Completing the square for a Hulthén potential with exponential terms

(a) A particle in three dimensions has H = −∇² + V with V = −1/(e^r − 1) − 4e^(−r) (ħ²/2m = 1). E₀ is its lowest energy. Bound E₀ from below by factorizing H, and from above by a trial state.
(b) As in (a), with V = −1/(e^r − 1) − 10e^(−r).

Bounds are rounded outwards (lower ones down, upper ones up). Gaps, and the percentages by which bounds miss, come from the rounded numbers as printed.

(a) The ground state has no node, so work among s states. On u = rψ, with u(0) = 0, H acts as −u″ + Vu. Put z = 1 − e^(−r) ∈ (0, 1), so that z′ = 1 − z and V = −1/z − 3 + 4z.

For real W(r), integrating ‖u′ + Wu‖² by parts gives H = A†A + U, with A = d/dr + W and U = V + W′ − W² (it is enough to treat u that vanish near r = 0). As A†A ≥ 0, E₀ ≥ inf U, and a number lies under U if the difference can be written with no negative term.

With W = a/z + b, U = −(a² + a)/z² + (−2ab + a − 1)/z − b² − 3 + 4z, and inf U is largest near a = −1.00 and b = 1.70. For W = 5/3 − 1/z,
  W′ = 1/z² − 1/z and W² = 1/z² − 10/(3z) + 25/9
  U = 4/(3z) − 52/9 + 4z
  z(U + 7/6) = 4/3 − 83z/18 + 4z² = 4(z − 83/144)² + 23/5184 ≥ 0
so E₀ ≥ −7/6 > −1.16667.

Upper bound. The mean energy of any trial state is at least E₀. The state u = z e^(−ar) has ⟨zⁿ⁺¹⟩/⟨zⁿ⟩ = (n + 3)/(2a + n + 3), and kinetic energy a(a + 1). So ⟨H⟩ = a(a + 1) − a − 1 − 3 + 12/(2a + 3), which has a minimum near a = 0.649, and a = 2/3 gives E₀ ≤ 10/9 − 5/3 − 3 + 36/13 = −92/117 < −0.78632.

A more flexible state does better. Take u = (1 + z)φ with φ = z e^(−5r/6), so that u′/φ = 1/z + 1/6 − 17z/6. Averaging over the normalized φ², ⟨zⁿ⁺¹⟩/⟨zⁿ⟩ = 3(n + 3)/(3n + 14), so ⟨1/z²⟩ = 44/9, ⟨1/z⟩ = 11/6, ⟨z⟩ = 9/14, ⟨z²⟩ = 54/119 and ⟨z³⟩ = 81/238. Then
  norm = ⟨1 + 2z + z²⟩ = 1 + 9/7 + 54/119 = 326/119
  kinetic = ⟨1/z² + 1/(3z) − 203/36 − 17z/18 + 289z²/36⟩ = 44/9 + 11/18 − 203/36 − 17/28 + 51/14 = 365/126
  potential = ⟨−1/z − 5 − 3z + 5z² + 4z³⟩ = −11/6 − 5 − 27/14 + 270/119 + 162/119 = −1832/357
and E₀ ≤ (365/126 − 1832/357)/(326/119) = −4787/5868 < −0.81578.

So −1.16667 ≤ E₀ ≤ −0.81578, a gap of 43% of the binding energy. Numerically (uncertified) E₀ ≈ −0.816496. On the same scale the lower bound misses it by 43%, and the upper bounds −0.78632 and −0.81578 by 3.7% and 0.088%. In the numerical state, ⟨A†A⟩ makes up 7% of E₀ + 7/6 and ⟨U + 7/6⟩ the other 93%.

(b) Put z = 1 − e^(−r) ∈ (0, 1), so that z′ = 1 − z and V = −1/z − 9 + 10z.

With W = a/z, U = −(a² + a)/z² + (a − 1)/z − 9 + 10z, and inf U is largest near a = −0.380. For W = −1/(2z),
  W′ = 1/(2z²) − 1/(2z) and W² = 1/(4z²)
  U = 1/(4z²) − 3/(2z) − 9 + 10z
  z²(U + 69/8) = 1/4 − 3z/2 − 3z²/8 + 10z³ = (z − 1/4)²(7/2 + 10z) + (9/8)(z − 1/6)² ≥ 0
so E₀ ≥ −69/8 = −8.625.

With W = a/z + b, U = −(a² + a)/z² + (−2ab + a − 1)/z − b² − 9 + 10z, and inf U is largest near a = −1.00 and b = 2.12. For W = 2 − 1/z,
  W′ = 1/z² − 1/z and W² = 1/z² − 4/z + 4
  U = 2/z − 13 + 10z
  z(U + 37/9) = 2 − 80z/9 + 10z² = 10(z − 4/9)² + 2/81 ≥ 0
so E₀ ≥ −37/9 > −4.1112.

With W = a/z + b + kz, U = −(a² + a)/z² + (−2ab + a − 1)/z − 2ak − b² + k − 9 + (−2bk − k + 10)z − k²z², and inf U is largest near a = −1.00, b = 1.22 and k = 1.58. For W = −1/z + 6/5 + 8z/5,
  W′ = 1/z² − 1/z + 8/5 − 8z/5 and W² = 1/z² − 12/(5z) − 44/25 + 96z/25 + 64z²/25
  U = 2/(5z) − 141/25 + 114z/25 − 64z²/25
  z(U + 81/25) = 2/5 − 12z/5 + 114z²/25 − 64z³/25 = (1 − z)[(5/2)(z − 2/5)² + 3z²/50] ≥ 0
so E₀ ≥ −81/25 = −3.24.

Upper bound. The state u = z e^(−ar) has ⟨zⁿ⁺¹⟩/⟨zⁿ⟩ = (n + 3)/(2a + n + 3), and kinetic energy a(a + 1). So ⟨H⟩ = a(a + 1) − a − 1 − 9 + 30/(2a + 3), which has a minimum near a = 1.11, and a = 1 gives E₀ ≤ 2 − 2 − 9 + 6 = −3.

A more flexible state does better. Take u = (1 + 12z/5)φ with φ = z e^(−8r/5), so that u′/φ = 1/z + 11/5 − 216z/25. Averaging over the normalized φ², ⟨zⁿ⁺¹⟩/⟨zⁿ⟩ = 5(n + 3)/(5n + 31), so ⟨1/z²⟩ = 273/25, ⟨1/z⟩ = 13/5, ⟨z⟩ = 15/31, ⟨z²⟩ = 25/93 and ⟨z³⟩ = 625/3813. Then
  norm = ⟨1 + 24z/5 + 144z²/25⟩ = 1 + 72/31 + 48/31 = 151/31
  kinetic = ⟨1/z² + 22/(5z) − 311/25 − 4752z/125 + 46656z²/625⟩ = 273/25 + 286/25 − 311/25 − 14256/775 + 15552/775 = 8984/775
  potential = ⟨−1/z − 69/5 − 974z/25 − 96z²/25 + 288z³/5⟩ = −13/5 − 69/5 − 2922/155 − 32/31 + 12000/1271 = −170584/6355
and E₀ ≤ (8984/775 − 170584/6355)/(151/31) < −3.1308.

So −3.2400 ≤ E₀ ≤ −3.1308, a gap of 3.5% of the binding energy. Numerically (uncertified) E₀ ≈ −3.13496. On the same scale the lower bounds −8.6250, −4.1112 and −3.2400 miss it by 175%, 31% and 3.4%, and the upper bounds −3.0000 and −3.1308 by 4.3% and 0.13%. In the numerical state, and for the last W, ⟨A†A⟩ makes up 1% of E₀ + 81/25 and ⟨U + 81/25⟩ the other 99%.